The saturation field of the spin-½ XXZ J₁–J₂ chain

Each site n ∈ ℤ has a spin Sₙ of length ½ (ħ = 1), and

H = H₀ − h Sᶻ_total, with H₀ = Σₙ [−(SˣₙSˣₙ₊₁ + SʸₙSʸₙ₊₁) − 3 SᶻₙSᶻₙ₊₁ + SˣₙSˣₙ₊₂ + SʸₙSʸₙ₊₂ + 3 SᶻₙSᶻₙ₊₂].

Bracket h_sat, the least h at which the polarized state is a ground state.

Bounds and percentage ranges are rounded outwards (lower ends down, upper ends up), sometimes with a tiny safety margin. Excesses come from the printed numbers.

The polarized state has ⟨H₀⟩ = −3 × 1/4 + 3 × 1/4 = 0 per site. A magnon (one spin lowered by a step) of momentum k costs h + T(k), with T(k) = −cos k + cos 2k.

With u = cos k, h + T = h + 2u² − u − 1. This is h at k = 0 and h + 2 at k = π. Over all k, the largest root in h occurs at cos k = 1/4. Below it a magnon lowers the energy, so h_sat ≥ h₁ = 1.125, where h + T = 2(u − 0.25)².

For each spin let ν = ½ − Sᶻ and β = S⁺. Then, summing the quadratic form over sites, H = const + β†(h + T)β + V, with

V = Σₙ [−3 νₙνₙ₊₁ + 3 νₙνₙ₊₂].

At h = 1.125, with |A|² = A†A, β†(h + T)β = Σₙ [(1/8) |2S⁺ₙ − S⁺ₙ₊₁ + 2S⁺ₙ₊₂|²]. Magnons attract through νₙνₙ₊₁, so h₁ might not suffice.

N magnons that change H₀ by E prove h_sat ≥ −E/N. On Bloch sums of the magnon pairs S₁S₂, S₁S₄, S₁S₆ and S₁S₈ with momentum π, H₀ changes by [[−4, 1, 0, 0], [1, 0, 1, 0], [0, 1, 0, 1], [0, 0, 1, 0]], with lowest level at most −4.2499, so h_sat ≥ 2.1249, above h₁. Each row below limits the span from the first magnon to the last, in sites, which cramps the larger N.

N | greatest span | states | momentum | mean span | h_sat ≥ | above h₁?
2 | 48 | 48 | π | 1.1 | 2.1249 | yes
3 | 24 | 276 | 0.58π | 12.3 | 1.7795 | yes
4 | 16 | 560 | 0 | 10.3 | 2.1046 | yes
5 | 12 | 495 | 0.39π | 9.8 | 1.7835 | yes
6 | 12 | 792 | π | 10.8 | 1.9237 | yes

The two magnons favour S₁S₂ (94%) and S₁S₄ (5.9%), with the rest spread over other configurations.

From above, H is the sum of the translates of

K = −(1/2) (Sˣ₁Sˣ₂ + Sʸ₁Sʸ₂ + Sˣ₂Sˣ₃ + Sʸ₂Sʸ₃) − (3/2) (Sᶻ₁Sᶻ₂ + Sᶻ₂Sᶻ₃) + Sˣ₁Sˣ₃ + Sʸ₁Sʸ₃ + 3 Sᶻ₁Sᶻ₃ − h[(1/3) (Sᶻ₁ + Sᶻ₂ + Sᶻ₃)],

whose polarized state lies below all its states with 1, 2 and 3 magnons beyond h ≈ 3.75000, 1.875 and 0.000, so h_sat ≤ 3.75001. Longer runs of sites, and added terms that cancel between translates, give these upper bounds:

cluster | equal shares | best terms added | excess over 2.1249 | time
S₁S₂S₃ | 3.75001 | 2.50001 | 18% | 0.04 s
S₁…S₄ | 2.619 | 2.50001 | 18% | 0.05 s
S₁…S₅ | 2.597 | 2.225 | 4.7% | 0.07 s
S₁…S₆ | 3.070 | 2.225 | 4.7% | 0.09 s
S₁…S₇ | 3.006 | 2.152 | 1.3% | 0.2 s
S₁…S₈ | 2.929 | 2.152 | 1.3% | 2 s

So 2.1249 ≤ h_sat ≤ 2.152, which exceeds h₁ by 88.8 to 91.3%. The upper bound comes from the row S₁…S₇, by a separate certificate that is not printed.

With coupling g on SᶻₙSᶻₙ₊₂, and 2, 3 and 4 magnons kept within spans of only 32, 16 and 10 sites, which can understate or hide their binding:

g | h₁ | reached at | from 2 to 4 magnons | best upper bound on S₁…S₇
4.5 | 2.625 | cos k = 1/4 | 3.6249 (N = 2) | 3.6514
6 | 4.125 | cos k = 1/4 | 5.1249 (N = 2) | 5.1514
9 | 7.125 | cos k = 1/4 | 8.1249 (N = 2) | 8.1514